Ground-state bootstrap of a pair of double wells

On the whole of ℝ², with ħ = 1, H = ½(p_x² + p_y²) + V and
  V = −0.5(x² + y²) + 0.25(x⁴ + y⁴) + 0.5(x − y)².
Bound the ground energy E₀ on both sides.

Bounds, including derived ones, are rounded outwards (lower ones down, upper ones up). Widths and growth factors come from the printed numbers, and keep two significant digits.

Expanded, V = 0.25x⁴ + 0.25y⁴ − xy. The ground state is invariant under (x, y) → (−x, −y) and (x, y) → (y, x). The partial derivatives of V are
  V_x = x³ − y
  V_y = y³ − x
Stationarity, ⟨[H, O]⟩ = 0, gives
  O = xp_x: ⟨p_x²⟩ = ⟨x⁴⟩ − ⟨xy⟩
So E₀ = ⟨ε⟩, with ε = 0.75x⁴ + 0.75y⁴ − 2xy.

Every state has ⟨O†O⟩ ≥ 0, and the ground state also has ⟨O†[H, O]⟩ ≥ 0, as O cannot lower its energy. For O = ∂_x + W, with a polynomial W, these are ⟨P⟩ ≥ 0 and ⟨N⟩ ≥ 0, where
  P = xV_x + W² − W_x, N = ½V_xx − 2WV_x + 0.5|∇W|², and likewise in the other variables.

From below:
  O = ∂_x + 0.8x − 0.6y: P₁ = x⁴ + 0.64x² − 1.96xy + 0.36y² − 0.8
  O = ∂_y − 0.6x + 0.8y: P₂ = y⁴ + 0.36x² − 1.96xy + 0.64y² − 0.8
  ε − 0.5P₁ − 0.5P₂ = 0.25x⁴ + 0.25y⁴ − 0.5x² − 0.04xy − 0.5y² + 0.8
This equals 0.24 + Σ vᵀGv, where the positive pivots of G's Gaussian elimination show that it is a sum of squares:
  v = (y², x², 1), G = [0.25, 0, −0.261; 0, 0.25, −0.261; −0.261, −0.261, 0.56], pivots ≈ 0.25, 0.25, 0.015
  v = (y, x), G = [0.022, −0.02; −0.02, 0.022], pivots ≈ 0.022, 0.0038
Hence E₀ ≥ 0.24.

From above:
  O = ∂_x + 1.9x − 0.2y: N₃ = −3.8x⁴ + 0.4x³y + 1.5x² + 3.8xy − 0.4y² + 1.825
  O = ∂_y − 0.2x + 1.9y: N₄ = 0.4xy³ − 3.8y⁴ − 0.4x² + 3.8xy + 1.5y² + 1.825
  −ε − 0.24N₃ − 0.24N₄ = 0.162x⁴ − 0.096x³y − 0.096xy³ + 0.162y⁴ − 0.264x² + 0.176xy − 0.264y² − 0.876
This equals −1.13 + vᵀGv:
  v = (y², xy, x², 1), G = [0.162, −0.048, −0.02, −0.132; −0.048, 0.04, −0.048, 0.088; −0.02, −0.048, 0.162, −0.132; −0.132, 0.088, −0.132, 0.254], pivots ≈ 0.16, 0.026, 0.047, 0.0084
Hence E₀ ≤ 1.13.

Give weight 1 to x and y and weight 2 to each momentum. Both conditions, for all O up to a total weight, and stationarity, for products of two such O, form a semidefinite program in the moments. Its least and greatest ⟨H⟩ bound E₀, and its duals are checked exactly. The width between the bounds is relative to the zero-point energy, E₀ − min V ≈ 1.23.

constraints | free moments | lower | upper | width | seconds
⟨V⟩ with position moments only | 5 | −0.5001 | none | — | 0.01
weight 2, without ⟨O†[H, O]⟩ ≥ 0 | 5 | 0.27 | none | — | 0.02
weight 2 (8 operators) | 5 | 0.27 | 1.11 | 0.68 | 0.03
weight 3 (16 operators) | 10 | 0.7255 | 0.819 | 0.076 | 0.05
weight 4 (30 operators) | 16 | 0.732897 | 0.7359 | 0.0024 | 0.08
weight 5 (50 operators) | 25 | 0.73297491 | 0.732988 | 1.1×10⁻⁵ | 0.2
weight 6 (80 operators) | 35 | 0.73297524 | 0.73297528 | 3.3×10⁻⁸ | 0.6

Trial states give E₀ ≤ 0.85 (Hartree product) and E₀ ≤ 0.73297526 (44 oscillator states a variable). The bootstrap's upper bound passes the first at weight 3.

With constraints left out at weight 4, each bound's distance from the opposite end of the best interval, [0.73297524, 0.73297526], grows by the factor in brackets:

restriction | lower | upper
momenta appear in no product | 0.720 (×170) | 1.03 (×100)
no product of two momenta | 0.73241 (×7.2) | 0.7375 (×1.5)
no O above weight 2 mixes variables | 0.7319 (×14) | 0.751 (×6.2)
⟨O†[H, O]⟩ ≥ 0 only to weight 3, stationarity kept | 0.7255 (×96) | 0.819 (×29)
⟨O†O⟩ only to weight 3 | 0.7288 (×53) | 0.777 (×15)

The same constraints bound other means. The further columns are uncertified.

mean of | certified at weight 4 | a loose optimum at weight 2, without ⟨O†[H, O]⟩ ≥ 0 | Hartree product state
x² | [0.5650, 0.5695] | 1.077 | 0.46
xy | [0.2447, 0.2500] | 0.73 | 0 within 10⁻⁴
x⁴ | [0.8152, 0.8233] | 1.159 | 0.56
p_x² | [0.5704, 0.5735] | 0.43 | 0.56

The loose optimum has ⟨x⁴⟩/⟨x²⟩² = 1.00, as if |x| took a single value, while the true ratio is in [2.513, 2.580]. The variance of x is at least 0.565, so the dipole sum rule makes its polarizability at least 4 × 0.565² ≥ 1.276. The harmonic approximation min V + ½Σω, with min V ≈ −0.5 and ω ≈ 1.41, 2, gives 1.205, which is provably too high.